Weighted clusters for the spin-1/2 XXZ model on an eight-coordinated hexagonal net, J = (0.5, 1), Δ = −0.25

Spins 1/2 sit on an infinite eight-coordinated hexagonal net. Its 3D cell has six sites (A1 to A6), and A4(−1,0,0) is A4 shifted by (−1,0,0) cells. Each cell's 24 bonds form two symmetry classes:
class 1, J₁ = 0.5: A1–A4, A1–A4(−1,0,0), A1–A6, A1–A6(−1,−1,0), A2–A3, A2–A3(0,1,0), A2–A5, A2–A5(1,1,0), A3–A5, A3–A5(1,0,0), A4–A6, A4–A6(0,−1,0) (making sheets)
class 2, J₂ = 1: A1–A2, A1–A2(−1,−1,−1), A1–A3, A1–A3(−1,0,−1), A2–A4, A2–A4(0,1,1), A3–A6, A3–A6(0,−1,1), A4–A5, A4–A5(1,0,−1), A5–A6, A5–A6(−1,−1,1) (making a connected net)
H = Σ J (SˣᵢSˣⱼ + SʸᵢSʸⱼ + Δ SᶻᵢSᶻⱼ) counts each bond once, with Δ = −0.25 and ħ = 1. Bound the ground-state energy per site, e.

Bounds are rounded outwards (lower ones down, upper ones up), and a tiny safety margin can shift even round values. Gaps and percentages come from the printed numbers.

Let t₁, t₂ be the means of ⟨SˣSˣ + SʸSʸ⟩ over each class and z₁, z₂ those of ⟨SᶻSᶻ⟩ over each class. Then e = t₁ + 2t₂ − 0.25 z₁ − 0.5 z₂. One bond splits by its total Sᶻ, with levels −0.21875, 0.28125, −0.03125 in class 1; −0.4375, 0.5625, −0.0625 in class 2. Term by term, e ≥ −2 × 0.21875 − 2 × 0.4375 = −1.3125.

Any state bounds e from above. These repeat a unit along the given cell vectors, perhaps with commuting or disjoint gates on top, so that interval arithmetic can evaluate them on the infinite lattice.
optimized unit | repeated by | e ≤
six unentangled spins | (1,0,0) (0,1,0) (0,0,1) | −0.375 + 10⁻⁶
six spins with 24 commuting gates exp(−iθSᶻSᶻ), one a bond, in local axes | (1,0,0) (0,1,0) (0,0,1) | −0.3797
one 12-site cluster | (1,1,−1) (1,0,0) (0,1,1) | −0.3777
one 12-site cluster joined by three 4-site gates | (1,2,0) (1,0,0) (0,0,1) | −0.3794

For Anderson's cluster bound, spread one cell's total couplings, 6 for t₁, 12 for t₂, −1.5 for z₁ and −3 for z₂, over the matching terms in a cluster, to make an operator W. Averaged over its symmetry copies, ⟨W⟩ = 6e in the ground state, so e ≥ λ/6 for its lowest eigenvalue λ. The weights can be tuned, and other terms added with weights that cancel over equivalent places, since neither changes that average. These are six of 50 clusters tried with tuned weights, each the best trade-off of bound and simplicity in its size range, except V, picked as a weaker contrast:
I, A1 with four of its eight neighbours: A1, A2, A3, A3(−1,0,−1), A2(−1,−1,−1)
II, a triangle with four of its 15 neighbours: A1, A2, A3, A4, A6, A3(−1,0,−1), A2(−1,−1,−1)
III, A1 with its eight neighbours: A1, A4, A6, A4(−1,0,0), A6(−1,−1,0), A2, A3, A3(−1,0,−1), A2(−1,−1,−1)
IV, A1 with its eight neighbours and two further sites: A1, A4, A6, A4(−1,0,0), A6(−1,−1,0), A5, A5(0,0,−1), A2, A3, A3(−1,0,−1), A2(−1,−1,−1)
V, a square with four of its 18 neighbours and four further sites: A1, A2, A5, A6, A3(−1,0,0), A3(0,1,0), A4(−1,0,0), A4(0,1,0), A1(0,1,0), A2(−1,0,0), A5(0,1,0), A6(−1,0,0)
VI, a triangle with nine of its 15 neighbours and one further site: A1, A2, A3, A5, A4, A6, A4(−1,0,0), A6(−1,−1,0), A5(0,0,−1), A3(−1,0,−1), A2(−1,−1,−1), A2(0,−1,0), A3(0,1,0)

The table has certified lower bounds on e, with the number of free weights in brackets. The gap is from a row's best bound to the best trial state's energy, relative to that energy's magnitude, 0.3797.
cluster | sites | bonds by class | equal weights | tuned weights | added pair terms | added four-site terms | gap | seconds
I | 5 | 2+4 | −0.4376 | none free | none free | none free | 15% | <0.1
II | 7 | 5+6 | −0.5314 | −0.4137 (10) | none free | −0.4110 (27) | 8.2% | 0.4
III | 9 | 8+8 | −0.5325 | −0.4037 (6) | none free | −0.4036 (12) | 6.3% | 0.8
IV | 11 | 12+12 | −0.4145 | −0.4009 (10) | −0.3985 (12) | not run | 5.0% | 2
V | 12 | 12+6 | −0.9428 | −0.9396 (2) | none free | −0.9396 (14) | 147% | 2
VI | 13 | 14+12 | −0.4573 | −0.4007 (26) | −0.3977 (50) | not run | 4.7% | 28
On VI, tuned weights close 73% of the gap from −0.4573 and added pair terms 3.9%. The 11 sites of IV beat the 12 of V by 0.5411.

Number the sites of IV from 1 to 11. Each row's terms share its weight evenly.
for | terms | equal weight | mean in a ground state of that W | tuned weight
t₁ | 1–2, 1–3, 1–4, 1–5 | 2 | −0.136 | 3.5
t₁ | 2–3, 4–5 | 1 | −0.142 | −0.2
t₁ | 6–8, 6–9, 7–10, 7–11 | 2 | −0.138 | 1.4
t₁ | 8–9, 10–11 | 1 | −0.208 | 1.3
t₂ | 1–8, 1–9, 1–10, 1–11 | 4 | −0.119 | 6.2
t₂ | 2–6, 3–6, 4–7, 5–7 | 4 | −0.173 | 1.2
t₂ | 2–8, 3–9, 4–11, 5–10 | 4 | −0.175 | 4.6
z₁ | 1–2, 1–3, 1–4, 1–5 | −0.5 | −0.032 | −0.3
z₁ | 2–3, 4–5 | −0.25 | −0.064 | 0.1
z₁ | 6–8, 6–9, 7–10, 7–11 | −0.5 | −0.068 | −0.8
z₁ | 8–9, 10–11 | −0.25 | −0.086 | −0.5
z₂ | 1–8, 1–9, 1–10, 1–11 | −1 | −0.034 | −0.7
z₂ | 2–6, 3–6, 4–7, 5–7 | −1 | −0.081 | −0.4
z₂ | 2–8, 3–9, 4–11, 5–10 | −1 | −0.073 | −1.9
Equal weights let t₂ be −0.175 on 2–8 but −0.119 on the equivalent 1–8. Tuning gives these two terms the weights 1.2 and 1.6, and both means become −0.151 in a mixture of the tuned W's lowest states. For total Sᶻ = 1/2, 3/2, 5/2, 7/2, 9/2, W's lowest levels are −2.4055, −2.3803, −2.3285, −2.2387, −2.1148, and no other sector goes below the least of them. With these rounded weights, interval Cholesky factorization proves W ≥ −2.4056, so e ≥ −0.4010. The table's −0.4009 comes from a separate certificate, with the weights tuned to seven decimals.

That optimum still tells apart operators that the lattice makes equivalent. Added terms equalize the set below, the best of up to four tried, using one of the two further free weights.
added terms | mean beforehand | weight
SˣSˣ + SʸSʸ on 1–6, 1–7 | 0.183 | −0.35
SˣSˣ + SʸSʸ on 2–9, 3–8, 4–10, 5–11 | 0.253 | 0.35
The 14 earlier weights are now 3.58, −0.02, 0.91, 1.53, 6.73, 0.98, 4.29, −0.1, −0.1, −0.5, −0.8, −0.71, −0.3, −1.99. With this rounding, W ≥ −2.3909, so e ≥ −0.3985, a gain of 0.0025.

The best lower bound is the table's entry for VI with added pair terms, whose certificate isn't printed. So −0.3977 ≤ e ≤ −0.3797, which is 0.0047 to 0.0227 below the unentangled state's −0.375.
uncertified mean | optimum of cluster VI | best trial state | difference × coefficient in e
t₁ | −0.1220 | −0.1272 | −0.0052
t₂ | −0.1518 | −0.1307 | 0.0422
z₁ | −0.0244 | −0.0076 | −0.0042
z₂ | −0.0435 | −0.0141 | −0.0147
The last column adds up to 0.0181, which differs from cluster VI's gap of 0.0180 owing to rounding.

Retuning cluster IV, without added terms, at other values of Δ gives these bounds, beside its uncertified means:
Δ | e ≥ | t₁ | t₂ | z₁ | z₂
−0.85 | −0.6376 | 0.00 | 0.00 | 0.25 | 0.25
−0.65 | −0.4876 | 0.00 | 0.00 | 0.25 | 0.25
−0.45 | −0.3792 | −0.14 | −0.14 | −0.03 | −0.03
−0.05 | −0.4265 | −0.11 | −0.16 | −0.02 | −0.06
0.15 | −0.4552 | −0.09 | −0.17 | −0.01 | −0.07
0.55 | −0.5223 | −0.08 | −0.17 | −0.03 | −0.08
Used as a trial state at another Δ, the original ground state has energy e + (z₁ + 2z₂)(Δ + 0.25), which can't be below that row's bound. Since e ≤ −0.3797, Δ = 0.55 gives z₁ + 2z₂ ≥ (−0.5223 + 0.3797)/0.8 ≥ −0.179 and Δ = −0.45 gives z₁ + 2z₂ ≤ (−0.3792 + 0.3797)/(−0.2) ≤ −0.002.